Ranking 4 shapes of H₆⁵⁺

Shape I: Sites 1–6 are fixed at (0,1,1), (1,0,1), (1,1,0), (1,1,1), (1,1,2) and (1,1,3), in units of 0.9.
Shape II: Sites 1–6 are fixed at (0,0,1), (0,1,1), (1,0,1), (1,1,0), (1,1,1) and (1,1,2), in units of 0.9.
Shape III: Sites 1–6 are fixed at (0,0,0), (0,1,0), (0,2,0), (0,2,1), (1,2,1) and (2,2,1), in units of 0.9.
Shape IV: Sites 1–6 are fixed at (0,0,0), (0,1,0), (1,1,0), (1,1,1), (1,2,1) and (2,1,1), in units of 0.9.
Each site holds a proton. An electron in ℝ³ has H = −½Δ − Σ Zᵢ/rᵢ in atomic units, Zᵢ being the 6 charges and rᵢ its distances to them. How do I, II, III and IV rank by the ground energy E, and by E + U with the nuclear repulsion U?

Bounds are rounded outwards (lower ones down, upper ones up). Differences and the percentage come from the printed bounds.

First, each one's point group, its repulsion, and the upper bound from an atomic orbital exp(−Zᵢrᵢ) on the best site:
I (Cs): U = 5/0.9 + 5/√1.62 + 2/1.8 + 2/√4.05 + 1/2.7 is in [11.9592, 11.9593]. Site 4 feels the potential 4/0.9 + 1/1.8 ≈ 5.00, and gives E ≤ −4.06.
II (C₂v): U = 6/0.9 + 6/√1.62 + 2/√2.43 + 1/1.8 is in [13.2192, 13.2193]. Site 5 feels the potential 4/0.9 + 1/1.27 ≈ 5.23, and gives E ≤ −4.19.
III (C₂): U = 5/0.9 + 2/√1.62 + 1/√2.43 + 2/1.8 + 2/√4.05 + 2/√4.86 + 1/2.7 is in [11.1509, 11.1510]. Site 2 feels the potential 2/0.9 + 1/1.27 + 1/1.56 + 1/2.20 ≈ 4.11, and gives E ≤ −3.67.
IV (C₁): U = 5/0.9 + 5/√1.62 + 2/√2.43 + 1/√4.05 + 2/√4.86 is in [12.1710, 12.1711]. Site 4 feels the potential 3/0.9 + 1/1.27 + 1/1.56 ≈ 4.76, and gives E ≤ −4.00.

By Lieb's monotonicity theorem, E can't fall if none of the 15 distances shrinks. No matching of equal nuclei does that for any two of I, II, III and IV.

Write E = −k²/2. Relative to −½Δ + k²/2, each k/rᵢ has the eigenvalue 1/n on the nth shell of Sturmians (hydrogen orbitals with exponent k) about its site. Raising these to 1/(N+1) past shell N can only strengthen the attraction, and dropping them only weaken it, so finite matrices enclose E (Birman–Schwinger). The table has these enclosures, and how many of the 6 pairs they order.
N | I | II | III | IV | by E | by E+U | time
2 | [−5.35, −3.90] | [−5.61, −4.39] | [−5.09, −3.51] | [−5.34, −3.93] | 0 | 0 | 0.1 s
4 | [−5.08, −4.92] | [−5.466, −5.412] | [−4.73, −4.54] | [−5.090, −4.990] | 5 | 6 | 0.2 s
6 | [−5.053, −5.026] | [−5.455, −5.439] | [−4.698, −4.664] | [−5.074, −5.053] | 5 | 6 | 0.4 s
8 | [−5.049, −5.038] | [−5.4513, −5.4434] | [−4.693, −4.680] | [−5.0703, −5.0612] | 6 | 6 | 2.0 s

With the best bounds above, the differences in E are IV − II in [0.373, 0.391], I − IV in [0.012, 0.033] and III − I in [0.345, 0.369]. So II < IV < I < III. The widest enclosure is 1.7% of the least difference between II and III, 0.7504. The single orbitals wrongly put I below IV. The differences in E + U are I − III in [0.439, 0.464], IV − I in [0.179, 0.200] and II − IV in [0.658, 0.676]. So III < I < IV < II.